Is FSrCl linear or bent?

Let ρ be the departure of the F–Sr–Cl angle of FSrCl from 180°, in radians, and model the bend as motion in a whole plane with radius ρ. In cm⁻¹,

H = −0.392∇² + V, V = −1000.6ρ² + 1164ρ⁴.

V was fitted to MP2/def2-TZVPP energies along a relaxed scan, cut at ρ = 1.1 to suit the fit (rms error 20 cm⁻¹), and K = 0.392 comes from the mass-weighted length of that path's inner part; the rounded numbers define H. Its levels E(n, ℓ) have n radial nodes and angular momentum ℓ. Bound γ = 1 − 4[E(0,1) − E(0,0)]/[E(1,0) − E(0,0)], which is −1 for a harmonic linear molecule and +1 for a rigidly bent one. All claims are about this model, not about experiment.

Bounds, including derived ones, are rounded outwards (lower ones down, upper ones up). Slacks come from the printed numbers.

V is lowest, −215.03, at an angle of 142.4°. Put t = ρ². The uncertainty relation in sector ℓ is ⟨−∇²⟩⟨t⟩ ≥ (ℓ + 1)², so a line under V(t) gives a bound. V exceeds its tangent at t = b by 1164(t − b)². For ℓ = 0, b = 0.4307 gives −215.92 + 2√(0.392·2.0696), so E(0,0) ≥ −215. For ℓ = 1, b = 0.4334 gives −218.64 + 4√(0.392·8.3552), so E(0,1) ≥ −212. For ℓ = 2, b = 0.438 gives −223.31 + 6√(0.392·19.064), so E(0,2) ≥ −207.

From above, the radial function ρ^p exp(−kt) has ⟨tʲ⟩ = (p + 1)…(p + j)/(2k)ʲ and kinetic energy 2Kk(1 + ℓ²/p), or 2Kk at ℓ = 0. For ℓ = 0, p = 14 and k = 18 give kinetic energy 14.112 and ⟨V⟩ = −416.917 + 215.556, so E(0,0) ≤ −187.24. For ℓ = 1, p = 14 and k = 18 give kinetic energy 15.120 and ⟨V⟩ = −416.917 + 215.556, so E(0,1) ≤ −186.24. For ℓ = 2, p = 14 and k = 17.8 give kinetic energy 17.942 and ⟨V⟩ = −421.601 + 220.427, so E(0,2) ≤ −183.23.

Barta's bound, the least local energy Hψ/ψ of a nodeless radial function, can follow the shape of V. The function exp(−35.74t)(1 + 2.14t)^31 has local energy

(−47.9808 − 2228.96t + 4477.56t² − 8772.82t³ + 5330.65t⁴)/(1 + 2.14t)²,

which dips to −188.238 at t = 0.33 and −188.222 at t = 0.49. The table gives its minimum, checked by Sturm's theorem, and each bound's slack, which is its distance to the opposite bound in the last row of the final table, relative to the zero-point energy 27.27.

ℓ | Barta's function | bound | slack | slack of the tangent | slack from above
0 | exp(−35.74t)(1 + 2.14t)^31 | −188.24 | 1.8% | 99.9% | 1.9%
1 | ρ exp(−37.23t)(1 + 1.84t)^34 | −187.21 | 1.7% | 93% | 1.8%
2 | ρ² exp(−39.1t)(1 + 1.58t)^38 | −184.19 | 1.8% | 85% | 1.7%

E(1,0) has a node, so Barta's bound does not reach it. Write V = −637.4064 + 722.12ρ² + 1164(ρ² − 0.74)², and replace the square of R = ρ² − 0.74 by RPR ≤ R², where P projects on N states of the oscillator in front, as Bazley and Fox do. That lowers every level and leaves a finite matrix. With Ritz values from above, in N + 1 states:

N | E(0,0) | E(0,1) | E(0,2) | E(1,0) | γ | time
2 | [−470, −88] | [−437, −104] | [−403, −115] | [−402, −6] | no bound | 20 ms
4 | [−337, −155] | [−305, −164] | [−272, −169] | [−268, −69] | no bound | 10 ms
6 | [−212, −184] | [−191.6, −185.5] | [−184.33, −183.36] | [−170, −119] | [−6.6, 1.0] | 10 ms
8 | [−188.23, −187.73] | [−187.02, −186.71] | [−183.82, −183.68] | [−136.2, −134.6] | [0.882, 0.948] | 20 ms
10 | [−187.7579, −187.7548] | [−186.7396, −186.7361] | [−183.7044, −183.7011] | [−134.91, −134.79] | [0.92265, 0.92334] | 20 ms
12 | [−187.75550, −187.75533] | [−186.73652, −186.73647] | [−183.70161, −183.70153] | [−134.8255, −134.8192] | [0.922990, 0.923017] | 20 ms
14 | [−187.75537, −187.75535] | [−186.73648, −186.73647] | [−183.70155, −183.70154] | [−134.82034, −134.82010] | [0.923007, 0.923011] | 20 ms

So in this model FSrCl is close to the bent limit. Its ground level lies below the barrier to linearity, by about 188 cm⁻¹. E(1,0) − E(0,2), which is zero for an oscillator, lies in [48.881, 48.882].

Gaps and ratios use the printed bounds unless stated. Intermediate decimals and uncertified values are each rounded from full precision. The verdict uses the row N = 14.